Certified correlations of a spin-(1, ½, ½) Heisenberg strip with three sites, one triangle and three squares per cell

Each cell n ∈ ℤ has spins aₙ, bₙ and cₙ of lengths 1, ½ and ½ (ħ = 1), and

H = Σₙ [aₙ·bₙ + aₙ·cₙ + 0.75 (aₙ·aₙ₊₁ + bₙ·aₙ₊₁) + cₙ·bₙ₊₁ + cₙ·cₙ₊₁].

Bound the mean of O = aₙ·bₙ, averaged over n, in every ground state, and then other correlations.

Bounds are rounded outwards (lower ones down, upper ones up). Widths come from the printed bounds.

The spectrum of O runs from −1 to 0.5. A matrix-product state of bond dimension χ = 48 has energy at most U = −2.6866 per cell. A ground state of H is a trial state for H + tΣₙO, so if that operator's energy is at least L(t), then t⟨O⟩ ≥ L(t) − U.

For t = −0.5, that operator is the sum of the translates of

K = 0.24 a₁·b₁ + 0.26 a₂·b₂ + 0.52 a₁·c₁ + 0.48 a₂·c₂ + 0.355 a₁·a₂ + 0.395 a₂·a₃ + 0.405 b₁·a₂ + 0.345 b₂·a₃ + c₁·b₂ + c₁·c₂.

The lowest sectors of K begin at −2.514 for total spin 0, −2.6044 for 1 and −2.601 for 2. So ⟨O⟩ ≤ (−2.605 + 2.6866)/(−0.5) ≤ −0.163.

Averaged over translations, any state's density matrix on the consecutive sites c₁, a₂, b₂, c₂, a₃, b₃, c₃, a₄, b₄ (written c₁…b₄) has equal marginals on its first and last six spins. Minimizing the energy over all such matrices, at round values of t picked with hindsight from the optimization below, gives:

t | L(t) | ⟨O⟩
−0.5 | −2.466 | ≤ −0.441
−0.2 | −2.5866 | ≤ −0.500
−0.1 | −2.6626 | ≤ −0.240
0.5 | −3.172 | ≥ −0.971
1 | −3.628 | ≥ −0.942
2 | −4.576 | ≥ −0.945

With t optimized for each side, and shown rounded, the interval closes as follows. Each row rests on separate certificates, which are not printed. At infinite t, H drops out, which leaves a bound on O alone, such as an end of its spectrum. Widths are fractions of the operator's spectral range.

best cluster tried of each length, by L(0) | L(0) | best t (lower, upper) | ⟨O⟩ | width | time
c₁…a₃ | −3.236 | ∞, −1.13 | −1 to 0.307 | 87% | 0.1 s
a₁…c₂ | −3.070 | ∞, −0.708 | −1 to 0.091 | 73% | 0.1 s
a₁…a₃ | −2.809 | 4.7, −0.39 | −0.992 to −0.280 | 47% | 0.3 s
c₁…a₄ | −2.760 | 1.5, −0.326 | −0.948 to −0.453 | 33% | 0.4 s
c₁…b₄ | −2.743 | 1.23, −0.277 | −0.940 to −0.532 | 27% | 0.8 s

Without any U, c₁…b₄ allows −1 to 0.5; with U = −1.87499 (χ = 1), −1 to 0.475; with U = −2.365 (χ = 2), −1 to 0.128; with U = −2.621 (χ = 4), −0.975 to −0.333; with U = −2.655 (χ = 8), −0.961 to −0.428.

The same method bounds other means. The last two columns, from the density matrix that gives L(0) and from the trial state, are uncertified.

operator | spectral range | proved on c₁…b₄ | width | at L(0) | trial state
aₙ·bₙ | 1.5 | −0.940 to −0.532 | 27% | −0.814 | −0.797
aₙ·cₙ | 1.5 | −0.818 to −0.514 | 20% | −0.680 | −0.694
aₙ·aₙ₊₁ | 3 | −1.319 to −0.841 | 16% | −1.122 | −1.005
bₙ·aₙ₊₁ | 1.5 | 0.011 to 0.471 | 31% | 0.365 | 0.271
cₙ·bₙ₊₁ | 1 | −0.515 to −0.239 | 28% | −0.380 | −0.385
cₙ·cₙ₊₁ | 1 | −0.395 to −0.182 | 21% | −0.301 | −0.260
bₙ·cₙ | 1 | 0.147 to 0.249 | 10% | 0.223 | 0.210
cₙ·aₙ₊₁ | 1.5 | 0.321 to 0.497 | 12% | 0.453 | 0.435
bₙ·bₙ₊₁ | 1 | −0.313 to 0.003 | 32% | −0.167 | −0.159

These averages over n have consequences. The spins aₙ and bₙ are entangled for at least some n, as −0.532 < −0.5, the limit for separable states. The spins aₙ and cₙ are entangled for at least some n, as −0.514 < −0.5. The term 0.75 bₙ·aₙ₊₁ has a positive mean energy, at least 0.0082. The sign of ⟨bₙ·bₙ₊₁⟩ stays open.